Glauber dynamics of a lattice gas on the square lattice with diagonals

Every site of the square lattice with diagonals (each site has 4 axial bonds and 4 diagonal bonds) has a particle (●) or none (○). A configuration's weight has a factor 3/2 per axial bond with both ends occupied, 1/2 per diagonal bond with both ends occupied and 1/2 per particle. At rate 1 each site is redrawn given the rest. Bound the generator's least nonzero decay rate Δ, for all large periodic systems whose sides are multiples of 6 cells.

All bounds and ranges are rounded outwards (lower limits down, upper ones up). The percentage width comes from the printed bounds.

Dobrushin's bound. A one-site difference between two coupled copies heals at rate 1. It spreads to a neighbour no faster than its influence, the total variation by which it changes that neighbour's law. So Δ ≥ 1 − Σ influence. Throughout, outside neighbours are treated as independent, even if shared or adjacent, which only adds cases. A site's law, as one neighbour (the partner) changes, with one row for each value of its odds:
other neighbours | odds ●:○ without the partner | P(●) if the partner is ●, ○ | influence (decimals rounded up)
axial bond (largest only):
axial ●●●, diagonal ●●○○ | 27:64 | 81/209, 27/91 | 0.0909
axial ●●●, diagonal ●○○○ | 27:32 | 81/145, 27/59 | 864/8555
axial ●●●, diagonal ○○○○ | 27:16 | 81/113, 27/43 | 432/4859
axial ●●○, diagonal ●○○○ | 9:16 | 27/59, 9/25 | 144/1475
axial ●●○, diagonal ○○○○ | 9:8 | 27/43, 9/17 | 72/731
axial ●○○, diagonal ●○○○ | 3:8 | 9/25, 3/11 | 24/275
axial ●○○, diagonal ○○○○ | 3:4 | 9/17, 3/7 | 12/119
axial ○○○, diagonal ○○○○ | 1:2 | 3/7, 1/3 | 2/21
diagonal bond (largest only):
axial ●●●●, diagonal ●●○ | 81:128 | 81/337, 81/209 | 0.1473
axial ●●●●, diagonal ●○○ | 81:64 | 81/209, 81/145 | 0.1711
axial ●●●●, diagonal ○○○ | 81:32 | 81/145, 81/113 | 0.1582
axial ●●●○, diagonal ●○○ | 27:32 | 27/91, 27/59 | 864/5369
axial ●●●○, diagonal ○○○ | 27:16 | 27/59, 27/43 | 432/2537
axial ●●○○, diagonal ●○○ | 9:16 | 9/41, 9/25 | 144/1025
axial ●●○○, diagonal ○○○ | 9:8 | 9/25, 9/17 | 72/425
axial ●○○○, diagonal ○○○ | 3:4 | 3/11, 3/7 | 12/77
With the largest influences rounded up, 1 − (4·0.101 + 4·0.1711) is about −0.088, so it fails.

Pairs. Minus the generator is a sum H of projectors hₓ = 1 − (conditional average over site x), which commute unless adjacent, so H² ≥ H + Σ{h,h′} over bonds. Also {h,h′} ≥ −c(h + h′), with c the two sites' maximal correlation given the rest. The largest distinct values:
bond | their odds without each other | joint weights | c²
axial | 27:32, 27:32 | [[2187,1728], [1728,2048]] | 1492992²/(3915·3776·3915·3776) = 0.0102
diagonal | 81:64, 81:64 | [[6561,10368], [10368,8192]] | 0.02926
So the largest c on each bond equals the largest influence, and this gains nothing on Dobrushin.

Clusters. A semidefinite program shares the products in H² among the bonds and the connected sets of k sites, so that each set's Σb{h,h′} + Σah is ≥ 0 for every boundary. Then Δ ≥ 1 − Σa, summed over the sets that contain a site.
k | shapes | boundary cases | Δ ≥ (each a constant) | Δ ≥ (each a depends on the neighbours) | unknowns in the latter | seconds
2 | 2 | 420 | fails (≈ −0.088) | 0.114 | 80 | 0.2
3 | 4 | 15160 | 0.290 | 0.402 | 512 | 68
Without the positive products of non-neighbours, k = 3 gives 0.401.

Upper bound. Δ ≤ ⟨H²⟩/⟨H⟩ for any test function. Take Σεₓuₓ, with u = 1, 0 on ●, ○ and ε having phases in multiples of π/3 whose differences have mean cosine 0 on axial bonds and −1 on diagonal bonds (averaging over the pattern's symmetric images gives every such bond that mean). With dₓ = hₓuₓ, the ratio is 1 + 2Σ_bonds Re(ε*ε′)⟨dd′⟩/Σ_sites |ε|²⟨d²⟩. Each average lies between its extremes over all boundary conditions of a surrounding patch:
patch | ⟨d²⟩ | ⟨dd′⟩ axial | ⟨dd′⟩ diagonal | Δ ≤
14 sites (0.2 s) | 0.126 to 0.226 | −0.0205 to −0.0085 | 0.0135 to 0.032 | 0.762
20 sites (3 s) | 0.153 to 0.219 | −0.0188 to −0.0099 | 0.0153 to 0.03 | 0.721
Per cell, the last is 1 + (−4·0.0153)/(0.219). So 0.402 ≤ Δ ≤ 0.721, a width of 44% of the upper bound.